A ground-state bootstrap for a spin-½ chain with XIX, XXZ, ZXX and X terms

Each site n ∈ ℤ has a spin ½, with Pauli matrices Xₙ, Yₙ, Zₙ, and

H = Σₙ [−XₙXₙ₊₂ + 1.5 (XₙXₙ₊₁Zₙ₊₂ + ZₙXₙ₊₁Xₙ₊₂) − Xₙ].

Without a trial state, bound ⟨ZₙXₙ₊₁⟩ and the energy per site, e, in every translation-invariant ground state.

Bounds are rounded outwards (lower ones down, upper ones up). Widths and percentages come from the printed bounds.

A ground state is stationary and no local operator A can lower its energy, so ⟨[H, A]⟩ = 0 and ⟨A†[H, A]⟩ ≥ 0. Here

[H, Xₙ] = 2i(1.5Xₙ₋₂Xₙ₋₁Yₙ + 1.5YₙXₙ₊₁Xₙ₊₂),
[H, Yₙ] = 2i(−Zₙ − Xₙ₋₂Zₙ − ZₙXₙ₊₂ − 1.5Xₙ₋₂Xₙ₋₁Xₙ + 1.5Zₙ₋₂Xₙ₋₁Zₙ + 1.5Xₙ₋₁ZₙZₙ₊₁ + 1.5Zₙ₋₁ZₙXₙ₊₁ − 1.5XₙXₙ₊₁Xₙ₊₂ + 1.5ZₙXₙ₊₁Zₙ₊₂),
[H, Zₙ] = 2i(Yₙ + Xₙ₋₂Yₙ + YₙXₙ₊₂ − 1.5Zₙ₋₂Xₙ₋₁Yₙ − 1.5Xₙ₋₁YₙZₙ₊₁ − 1.5Zₙ₋₁YₙXₙ₊₁ − 1.5YₙXₙ₊₁Zₙ₊₂).

A semidefinite program over locally translation-invariant density matrices on four spins gives only ⟨ZₙXₙ₊₁⟩ ≥ −0.708. Each line adds one equation, or the real part of one inequality, rescaled and with its strings translated to the origin. It was picked for its gain and brevity, from up to 12 violated ones tried at that step. Its value at the previous optimum and the program's new bound follow.
- A = Y₁X₂: ⟨2Z₁X₂ − 3Z₁Z₂ + 3X₁X₃ − 3Z₁Z₃ + 2Z₁X₂X₃ + 2X₁Z₃X₄ + 3X₁X₂X₃X₄ − 3Y₁Y₂X₃X₄ − 3Z₁X₂Z₃X₄⟩ = 0 (was −4.41), and now ⟨ZₙXₙ₊₁⟩ ≥ −0.616.
- A = X₁ + 2X₂ + 2X₁X₂: ⟨8X₁Z₃ + 4Z₁X₃ + 13X₁X₂Z₃ + 13Z₁X₂X₃ + 4X₁X₂Z₃X₄ + 8X₁Z₂X₃X₄⟩ ≤ 0 (was 10.25), and now ⟨ZₙXₙ₊₁⟩ ≥ −0.597.
- A = Z₁Y₂: ⟨2Y₁Y₂ + 3Z₁X₂ − 2Z₁Z₂ − 2X₁Z₂Z₃ + 2Y₁Y₂X₃ − 2Z₁Z₂X₄ + 2X₁Y₃Y₄ − 3Z₁X₂X₃X₄ − 3Z₁X₂Y₃Y₄ + 3Z₁Z₂X₃Z₄⟩ = 0 (was −2.75), and now ⟨ZₙXₙ₊₁⟩ ≥ −0.593.
- A = Y₁X₂ + iZ₁X₂: ⟨4X₁ − 6X₁Z₂ − 6Z₁X₂ − 8X₁X₃ − 6Z₁X₃ + 9X₁X₂Z₃ + 21Z₁X₂X₃ − 6X₁Z₂X₃X₄⟩ ≤ −4 (was 1.11), and now ⟨ZₙXₙ₊₁⟩ ≥ −0.587.

Starting afresh from ⟨ZₙXₙ₊₁⟩ ≤ 0.708:
- A = Y₁X₂: ⟨2Z₁X₂ − 3Z₁Z₂ + 3X₁X₃ − 3Z₁Z₃ + 2Z₁X₂X₃ + 2X₁Z₃X₄ + 3X₁X₂X₃X₄ − 3Y₁Y₂X₃X₄ − 3Z₁X₂Z₃X₄⟩ = 0 (was −1.59), and now ⟨ZₙXₙ₊₁⟩ ≤ 0.687.
- A = Z₁ + Z₁X₂: ⟨4X₁ + 4X₁X₂ − 6Z₁X₂ + 8X₁X₃ − 6X₁Z₃ + 4X₁X₂X₃ − 9X₁X₂Z₃ − 15Z₁X₂X₃ + 4X₁X₃X₄ − 6Z₁X₂X₃X₄⟩ ≥ 0 (was −4.21), and now ⟨ZₙXₙ₊₁⟩ ≤ 0.680.
- A = X₁ + X₂ − X₁X₂: ⟨X₁Z₃ + Z₁X₃ − 2X₁X₂Z₃ − 2Z₁X₂X₃ + X₁X₂Z₃X₄ + X₁Z₂X₃X₄⟩ ≥ 0 (was −0.85), and now ⟨ZₙXₙ₊₁⟩ ≤ 0.675.
- A = Z₁Y₂: ⟨2Y₁Y₂ + 3Z₁X₂ − 2Z₁Z₂ − 2X₁Z₂Z₃ + 2Y₁Y₂X₃ − 2Z₁Z₂X₄ + 2X₁Y₃Y₄ − 3Z₁X₂X₃X₄ − 3Z₁X₂Y₃Y₄ + 3Z₁Z₂X₃Z₄⟩ = 0 (was 1.39), and now ⟨ZₙXₙ₊₁⟩ ≤ 0.670.

Starting afresh from e ≤ 2.493:
- A = 3Y₂ − iZ₁X₂: ⟨10X₁ + 20X₁X₃ − 42X₁X₂Z₃ − 9Y₁Y₂Z₃ − 45Z₁X₂X₃ − 9Z₁Y₂Y₃ + 9Z₁X₃X₄⟩ ≥ 0 (was −73.50), and now e ≤ 0.698.
- A = Y₂ + iZ₁X₂: ⟨2X₁ + 4X₁X₃ − 6X₁X₂Z₃ + 3Y₁Y₂Z₃ − 9Z₁X₂X₃ + 3Z₁Y₂Y₃ − 3Z₁X₃X₄⟩ ≥ 0 (was −7.45), and now e ≤ 0.435.
- A = Y₂ + 2Y₁Z₂: ⟨18X₁ + 4Z₁X₂ + 6Z₁Z₂ + 30X₁X₃ + 6Z₁Z₃ − 45X₁X₂Z₃ − 17Z₁X₂X₃ + 4X₁Z₃X₄ + 6X₁X₂X₃X₄ + 6Y₁Y₂X₃X₄ − 6Z₁X₂Z₃X₄⟩ ≥ 0 (was −30.03), and now e ≤ 0.385.

The state may be averaged over complex conjugation and over the Pauli strings that commute with H, which settles many equations. With the remaining ones that fit the window (for single strings A within it), and the inequalities of all A on k adjacent spins, the bounds are as follows. Widths are those of e, relative to the estimate |e| ≈ 2.88822 from the trial state below.

spins | k | equations | ⟨ZₙXₙ₊₁⟩ | e | width / |e| | time
3 | 1 | 1 | −0.708 to 0.708 | −3.403 to 0.201 | 125% | 0.04 s
4 | 2 | 5 | −0.513 to 0.642 | −3.133 to −0.111 | 105% | 0.1 s
5 | 3 | 22 | −0.433 to 0.527 | −2.9034 to −0.768 | 74% | 1 s
6 | 3 | 92 | −0.427 to 0.484 | −2.894 to −0.795 | 73% | 26 s

A matrix-product state of bond dimension 32 has ⟨ZₙXₙ₊₁⟩ = −0.4191 and proves e ≤ −2.88822. On five spins:

conditions | ⟨ZₙXₙ₊₁⟩
equations only | −0.557 to 0.625
equations, k = 1 | −0.524 to 0.625
equations, k = 2 | −0.460 to 0.591
equations, k = 3 | −0.433 to 0.527
e ≤ −2.88822 only | −0.458 to −0.374
equations, k = 3, e ≤ −2.88822 | −0.427 to −0.393

The interval from commutators, of width 0.960, is 11 times wider than the one from the trial energy, of width 0.084. On five spins positivity alone gives e ≥ −2.9044, and commutators raise that to −2.9034, closing about 6% of its gap to −2.88822. Without a trial state, the best bounds are −0.427 ≤ ⟨ZₙXₙ₊₁⟩ ≤ 0.484 and −2.894 ≤ e ≤ −0.795. They come from the first table's row for six spins. The programs' certificates are not printed.